Confinement by zero-point motion across flat valleys

(a) A particle in four dimensions has H = −∇² + V with V = 8x²y² + x²z²/2 + 8x²u² + 2y²z² + 18z²u² (ħ²/2m = 1). E₀ is its lowest energy. V vanishes along every axis. Show that the spectrum is discrete all the same, and enclose E₀.
(b) As in (a), with V = 8x²y² + 2x²z² + 8x²u² + 2y²z² + 18z²u².

Bounds are rounded outwards (lower ones down, upper ones up), and the constant 1.018 is rounded down. Percentage gaps come from the rounded numbers as printed.

(a) Split each term 2kx²y² of V into equal halves. One borrows a share s of y's kinetic energy, with −s∂²/∂y² + kx²y² ≥ √(sk)|x|, and the other borrows likewise from x. What is left separates, and −μ∂²/∂x² + g|x| ≥ 1.018(μg²)^(1/3) by the first zero of Ai′. That operator has a discrete spectrum, so H has too.

Let x lend 9/64, y lend 1/4, z lend 9/64 and u lend 1/4 to each term that contains it. Then
  x: μ = 1 − 3(9/64) = 37/64, g = √((1/4)·4) + √((9/64)·(1/4)) + √((1/4)·4) = 1 + 3/16 + 1 = 35/16, μg² = 45325/16384
  y: μ = 1 − 2(1/4) = 1/2, g = √((9/64)·4) + √((9/64)·1) = 3/4 + 3/8 = 9/8, μg² = 81/128
  z: μ = 1 − 3(9/64) = 37/64, g = √((9/64)·(1/4)) + √((1/4)·1) + √((1/4)·9) = 3/16 + 1/2 + 3/2 = 35/16, μg² = 45325/16384
  u: μ = 1 − 2(1/4) = 1/2, g = √((9/64)·4) + √((9/64)·9) = 3/4 + 9/8 = 15/8, μg² = 225/128
so E₀ ≥ 1.018[(45325/16384)^(1/3) + (81/128)^(1/3) + (45325/16384)^(1/3) + (225/128)^(1/3)] > 4.96.

Upper bound. Let ψ² be Gaussian with variances (α, β, δ, ε) and mean 0, so that its kinetic energy is 1/(4α) + 1/(4β) + 1/(4δ) + 1/(4ε). Here ⟨V⟩ = 8αβ + αδ/2 + 8αε + 2βδ + 18δε. With α = 1/4, β = 1/3, δ = 1/4 and ε = 1/6, E₀ ≤ (1 + 3/4 + 1 + 3/2) + (2/3 + 1/32 + 1/3 + 1/6 + 3/4) = 595/96 < 6.20.

So 4.96 ≤ E₀ ≤ 6.20, a gap of 20% of the upper bound.

(b) Let x lend 9/64, y lend 1/4, z lend 9/64 and u lend 1/4 to each term that contains it. Then
  x: μ = 1 − 3(9/64) = 37/64, g = √((1/4)·4) + √((9/64)·1) + √((1/4)·4) = 1 + 3/8 + 1 = 19/8, μg² = 13357/4096
  y: μ = 1 − 2(1/4) = 1/2, g = √((9/64)·4) + √((9/64)·1) = 3/4 + 3/8 = 9/8, μg² = 81/128
  z: μ = 1 − 3(9/64) = 37/64, g = √((9/64)·1) + √((1/4)·1) + √((1/4)·9) = 3/8 + 1/2 + 3/2 = 19/8, μg² = 13357/4096
  u: μ = 1 − 2(1/4) = 1/2, g = √((9/64)·4) + √((9/64)·9) = 3/4 + 9/8 = 15/8, μg² = 225/128
so E₀ ≥ 1.018[(13357/4096)^(1/3) + (81/128)^(1/3) + (13357/4096)^(1/3) + (225/128)^(1/3)] > 5.12.

Upper bound. Here ⟨V⟩ = 8αβ + 2αδ + 8αε + 2βδ + 18δε. With α = 1/5, β = 2/5, δ = 1/5 and ε = 1/5, E₀ ≤ (5/4 + 5/8 + 5/4 + 5/4) + (16/25 + 2/25 + 8/25 + 4/25 + 18/25) = 1259/200 < 6.30.

So 5.12 ≤ E₀ ≤ 6.30, a gap of 19% of the upper bound.